A particle in a polyiamond of 42 triangles

·· ·· ·· ▲A ▼B ·· ·· ·· ·· ··
▲C ▼D ▲E ▼F ▲G ▼H ▲I ▼J ▲K ··
▼L ▲M ▼N ▲O ▼P ▲Q ▼R ▲S ▼T ··
▲U ▼V ▲W ▼X ▲Y ▼Z ▲a ▼b ▲c ▼d
▼e ▲f ▼g ▲h ▼i ▲j ▼k ▲l ▼m ··
·· ▼n ·· ▼o ·· ▼p ·· ·· ·· ··

These equilateral triangles of side 1 are joined along their common edges. Bound the lowest eigenvalue λ₁ of the continuum −∇² with hard walls. How much must be known about the higher levels?

Bounds are rounded outwards (lower ones down, upper ones up), and the tabulated levels μ are rounded down and Ritz values up. Gaps come from the printed bounds.

The area is 21√3/2, so Faber–Krahn gives λ₁ ≥ 0.9990. Along the three lattice directions, chord lengths ℓ are at most (5, 5, 5) in E, F, G, N, O, P, Q, X, Y, Z and i; (5, 5, 4) in H, I, M, R, V, W, a, g, h, j and k; (5, 4, 4) in S and b. Each chord costs at least π²/ℓ², |∇ψ|² is 2/3 of the three squared derivatives' sum, and no triangle, listed or not, has a smaller Σ1/ℓ² than the first, so λ₁ ≥ (2π²/3)(1/25 + 1/25 + 1/25) ≥ 0.7895.

Crouzeix–Raviart functions are linear on each triangle and match only at edge midpoints. Their lowest level μ obeys μu = 16u − 4s, where s sums u over the other edges of an edge's two triangles. By Collatz–Wielandt, the largest s/u for any positive u on the 52 inner edges bounds μ from below:

edge | u | s | s/u ≤
AB | 7 | 26 | 3.715
AF | 26 | 7 + 42 + 47 = 96 | 3.693
CD | 11 | 12 + 29 = 41 | 3.728
CL | 12 | 11 + 31 = 42 | 3.500
DE | 29 | 11 + 42 + 55 = 108 | 3.725
EF | 42 | 26 + 29 + 55 + 47 = 157 | 3.739
EN | 55 | 29 + 42 + 56 + 76 = 203 | 3.691
FG | 47 | 26 + 42 + 39 + 68 = 175 | 3.724
GH | 39 | 47 + 68 + 30 = 145 | 3.718
GP | 68 | 47 + 39 + 84 + 83 = 253 | 3.721
HI | 30 | 39 + 24 + 49 = 112 | 3.734
IJ | 24 | 30 + 49 + 10 = 89 | 3.709
IR | 49 | 30 + 24 + 73 + 54 = 181 | 3.694
JK | 10 | 24 + 11 = 35 | 3.500
KT | 11 | 10 + 31 = 41 | 3.728
LM | 31 | 12 + 56 + 48 = 116 | 3.742
MN | 56 | 55 + 31 + 48 + 76 = 210 | 3.750
MV | 48 | 31 + 56 + 33 + 59 = 179 | 3.730
NO | 76 | 55 + 56 + 84 + 88 = 283 | 3.724
OP | 84 | 68 + 76 + 88 + 83 = 315 | 3.750
OX | 88 | 76 + 84 + 79 + 89 = 328 | 3.728
PQ | 83 | 68 + 84 + 73 + 86 = 311 | 3.747
QR | 73 | 49 + 83 + 86 + 54 = 272 | 3.727
QZ | 86 | 83 + 73 + 88 + 78 = 322 | 3.745
RS | 54 | 49 + 73 + 31 + 49 = 202 | 3.741
ST | 31 | 11 + 54 + 49 = 114 | 3.678
Sb | 49 | 54 + 31 + 60 + 38 = 183 | 3.735
UV | 33 | 48 + 14 + 59 = 121 | 3.667
Ue | 14 | 33 + 18 = 51 | 3.643
VW | 59 | 48 + 33 + 79 + 60 = 220 | 3.729
WX | 79 | 88 + 59 + 60 + 89 = 296 | 3.747
Wg | 60 | 59 + 79 + 38 + 49 = 225 | 3.750
XY | 89 | 88 + 79 + 88 + 77 = 332 | 3.731
YZ | 88 | 86 + 89 + 77 + 78 = 330 | 3.750
Yi | 77 | 89 + 88 + 56 + 55 = 288 | 3.741
Za | 78 | 86 + 88 + 60 + 58 = 292 | 3.744
ab | 60 | 49 + 78 + 58 + 38 = 223 | 3.717
ak | 58 | 78 + 60 + 46 + 32 = 216 | 3.725
bc | 38 | 49 + 60 + 15 + 18 = 142 | 3.737
cd | 15 | 38 + 18 = 56 | 3.734
cm | 18 | 38 + 15 + 14 = 67 | 3.723
ef | 18 | 14 + 38 + 15 = 67 | 3.723
fg | 38 | 60 + 18 + 15 + 49 = 142 | 3.737
fn | 15 | 18 + 38 = 56 | 3.734
gh | 49 | 60 + 38 + 56 + 28 = 182 | 3.715
hi | 56 | 77 + 49 + 28 + 55 = 209 | 3.733
ho | 28 | 49 + 56 = 105 | 3.750
ij | 55 | 77 + 56 + 46 + 27 = 206 | 3.746
jk | 46 | 58 + 55 + 27 + 32 = 172 | 3.740
jp | 27 | 55 + 46 = 101 | 3.741
kl | 32 | 58 + 46 + 14 = 118 | 3.688
lm | 14 | 18 + 32 = 50 | 3.572

So μ ≥ 16 − 4×15/4 = 1, from MN, OP, Wg, YZ and ho. Liu's bound 1/λ₁ ≤ 1/μ + (0.1893h)² allows for what such functions miss on triangles of side h. With h = 1 it gives λ₁ ≥ 0.9654. From above, take a continuous piecewise linear ψ with these values on the lattice with h = 1/2, where dots lie on the wall:

                 ·   ·   ·
               ·   1   ·
     ·   ·   ·   3   ·   ·   ·   ·   ·
   ·   3   5   7   8   8   7   5   3   ·
 ·   3   7  11  14  14  13  10   7   3   ·
   ·   5  11  16  18  18  16  11   5   ·
     ·   9  15  19  20  19  15   9   ·   ·   ·
   ·   6  12  16  18  18  16  12   6   2   ·
 ·   3   7  11  14  15  14  11   7   3   ·
   ·   3   6   8   9   9   8   5   3   ·
     ·   2   ·   3   ·   3   ·   ·   ·
       ·   ·   ·   ·   ·   ·
         ·       ·       ·

With Σψ² = 7278 and Σψψ′ = 20089 over neighbouring pairs, λ₁ ≤ 32(21834 − 20089)/(21834 + 20089) ≤ 1.332. On finer meshes, the same two methods give:

h | edges | μ | lower | upper | gap/upper | time
1/2 | 230 | 1.1692 | 1.157 | 1.321 | 12% | 10 ms
1/4 | 964 | 1.2087 | 1.205 | 1.267 | 4.9% | 20 ms
1/8 | 3944 | 1.224 | 1.223 | 1.248 | 2.0% | 60 ms
1/16 | 15952 | 1.23083 | 1.2306 | 1.2402 | 0.77% | 0.9 s (also bounding λ₂ to λ₅)

The finest mesh also proves λ₂ ≥ ρ = 2.75. For a normalized trial state u of energy Λ < ρ and a field σ with div σ = −Λu, let η² = ∫|σ − ∇u|². Lehmann–Goerisch gives 1/λ₁ ≤ 1/Λ + ρη²/(Λ²(ρ − Λ)).

degree | triangles | η² | lower | upper Λ | gap/upper | time
2 | 168 | 0.018 | 1.215 | 1.248 | 2.6% | 20 ms
4 | 168 | 0.00455 | 1.2299 | 1.2382 | 0.67% | 30 ms
2 | 324, graded | 0.0024 | 1.2331 | 1.2375 | 0.36% | 20 ms
4 | 480, graded | 2.13×10⁻⁵ | 1.235326 | 1.2353656 | 0.0032% | 60 ms

Keep degree 4 without grading, whose lowest Ritz values are 1.2382, 2.771, 3.370 and 4.881. With n states, ρ must bound level n + 1 and exceed the n-th of these.

n | source of ρ | ρ | λ₁ ≥ | gap/1.2382
1 | two equal discs (Krahn–Szegő) | 1.99 | 1.226 | 0.99%
1 | h = 1/2 | 2.57 | 1.2294 | 0.71%
1 | h = 1/4 | 2.70 | 1.2298 | 0.68%
1 | h = 1/16 | 2.75 | 1.2299 | 0.67%
2 | h = 1/16 | 3.34 | 1.2309 | 0.59%
4 | h = 1/16 | 5.20 | 1.2322 | 0.48%